The order of the low levels of LiHeH⁴⁺ (line with spacings R and 5R/4, R = 1.25 bohr)

Two electrons move in the continuum around fixed nuclei: Li, He and H lie on a line in that order, with spacings R and 5R/4, where R = 1.25. In atomic units Ĥ = h₁ + h₂ + 1/r₁₂, with h = −∇²/2 − 3/r_Li − 2/r_He − 1/r_H. Energies omit the nuclear repulsion, 6/1.25 + 2/1.5625 + 3/2.8125 ≈ 7.147. The point group is C∞v, of whose rotations about the z axis only multiples of 45° are used to sort the states. Levels are numbered 1¹Σ⁺, 2¹Σ⁺, … in each sector. How much of their order can be proved?

Bounds are rounded outwards (lower ones down, upper ones up). Gaps come from the printed numbers.

The states of h below −1.16 are counted by the eigenvalues above 1 of its Birman–Schwinger kernel. Expanding that in 1518 Sturmians, with a bound on the rest, shows that eigenvalue number 19 is at most 0.97, so there are only 18: 8×σ + 4×π + δ. Gaussian orbitals |i⟩ approximate those, and 3×σ + 2×π more allow for correlation. Bounds on their residuals prove h ≥ Σ eᵢ|i⟩⟨i| − 1.16(1 − P), where P projects on all 25. These are the main ones used below, with their radius about the centre of charge, their mean inverse distance from each kind of centre (which shows where they sit) and their e:

orbital | √⟨r²⟩ | ⟨1/r_Li⟩ | ⟨1/r_He⟩ | ⟨1/r_H⟩ | e
1σ | 0.973 | 2.83 | 0.95 | 0.38 | −6.555
2σ | 0.899 | 1.08 | 2.08 | 0.62 | −4.633
1π | 1.46 | 0.85 | 0.79 | 0.42 | −2.823
3σ | 1.93 | 0.54 | 0.79 | 1.16 | −2.624
4σ | 2.1 | 0.84 | 0.55 | 0.42 | −2.314

Without repulsion a configuration has its bare energy, the sum of its e. A state with an electron outside P is only known to lie above −6.555 − 1.16 = −7.715, a ceiling on every bound from these orbitals. Bazley's projection restores part of the repulsion: by Cauchy–Schwarz, 1/r₁₂ is at least the operator that is (Q r₁₂ Q)⁻¹ on a set Q of configurations and 0 elsewhere, so that replacement lowers every level. Here Q holds all 625 products, and the true Ĥ in the same space gives upper bounds (13 s). Each gap is relative to the level's distance below the one-electron ion at −6.554.

level | leading configuration (uncertified) | its bare energy | lower | upper | gap
1¹Σ⁺ | (1σ)² 92% | −6.555 − 6.555 = −13.110 | −11.654 | −11.536 | 2.4%
1³Σ⁺ | 1σ 2σ 99% | −6.555 − 4.633 = −11.188 | −10.445 | −10.425 | 0.52%
2¹Σ⁺ | 1σ 2σ 90% | −6.555 − 4.633 = −11.188 | −10.163 | −10.054 | 3.1%
2³Σ⁺ | 1σ 3σ 96% | −6.555 − 2.624 = −9.179 | −8.709 | −8.694 | 0.70%
1³Π | 1σ 1π 96% | −6.555 − 2.823 = −9.378 | −8.676 | −8.656 | 0.95%
3¹Σ⁺ | 1σ 3σ 92% | −6.555 − 2.624 = −9.179 | −8.672 | −8.639 | 1.6%
1¹Π | 1σ 1π 92% | −6.555 − 2.823 = −9.378 | −8.611 | −8.572 | 1.9%
3³Σ⁺ | 1σ 4σ 95% | −6.555 − 2.314 = −8.869 | −8.284 | −8.269 | 0.87%
4¹Σ⁺ | 1σ 4σ 76% | −6.555 − 2.314 = −8.869 | −8.236 | −8.195 | 2.5%
5¹Σ⁺ | (2σ)² 76% | −4.633 − 4.633 = −9.266 | −8.166 | −8.057 | 7.3%

The same calculation puts every other level at −7.952 or above, so exactly 5·1 + 1·2 + 3·3 + 1·6 = 22 states lie lower, counting each level's spin and spatial degeneracy. The proved order is 1¹Σ⁺ < 1³Σ⁺ < 2¹Σ⁺ < 2³Σ⁺ < {1³Π, 3¹Σ⁺} < 1¹Π < 3³Σ⁺ < 4¹Σ⁺ < 5¹Σ⁺, with overlapping enclosures in braces. Repulsion puts 4¹Σ⁺ below 5¹Σ⁺, although 1σ 4σ starts 0.397 above (2σ)².

Separate Temple–Lehmann bounds with correlated Gaussians narrow 1¹Σ⁺ to [−11.5460192, −11.5459846], 1³Σ⁺ to [−10.4272595, −10.4272240] and 1³Π to [−8.660540, −8.659938].

Where one configuration makes up at least half of both a triplet and a singlet of the same symmetry, the best of these enclosures test Hund's rule. The means are those of the pure configuration in each spin:

configuration | levels | ⟨r₁₂⟩ | ⟨1/r₁₂⟩ | singlet − triplet | lower level
1σ 2σ | 1³Σ⁺, 2¹Σ⁺ | 1.45, 1.22 | 0.778, 1.15 | [0.2642240, 0.3732595] | triplet
1σ 3σ | 2³Σ⁺, 3¹Σ⁺ | 2.39, 2.35 | 0.511, 0.581 | [0.022, 0.070] | triplet
1σ 1π | 1³Π, 1¹Π | 1.55, 1.43 | 0.764, 0.906 | [0.048938, 0.088540] | triplet
1σ 4σ | 3³Σ⁺, 4¹Σ⁺ | 1.87, 1.84 | 0.627, 0.758 | [0.033, 0.089] | triplet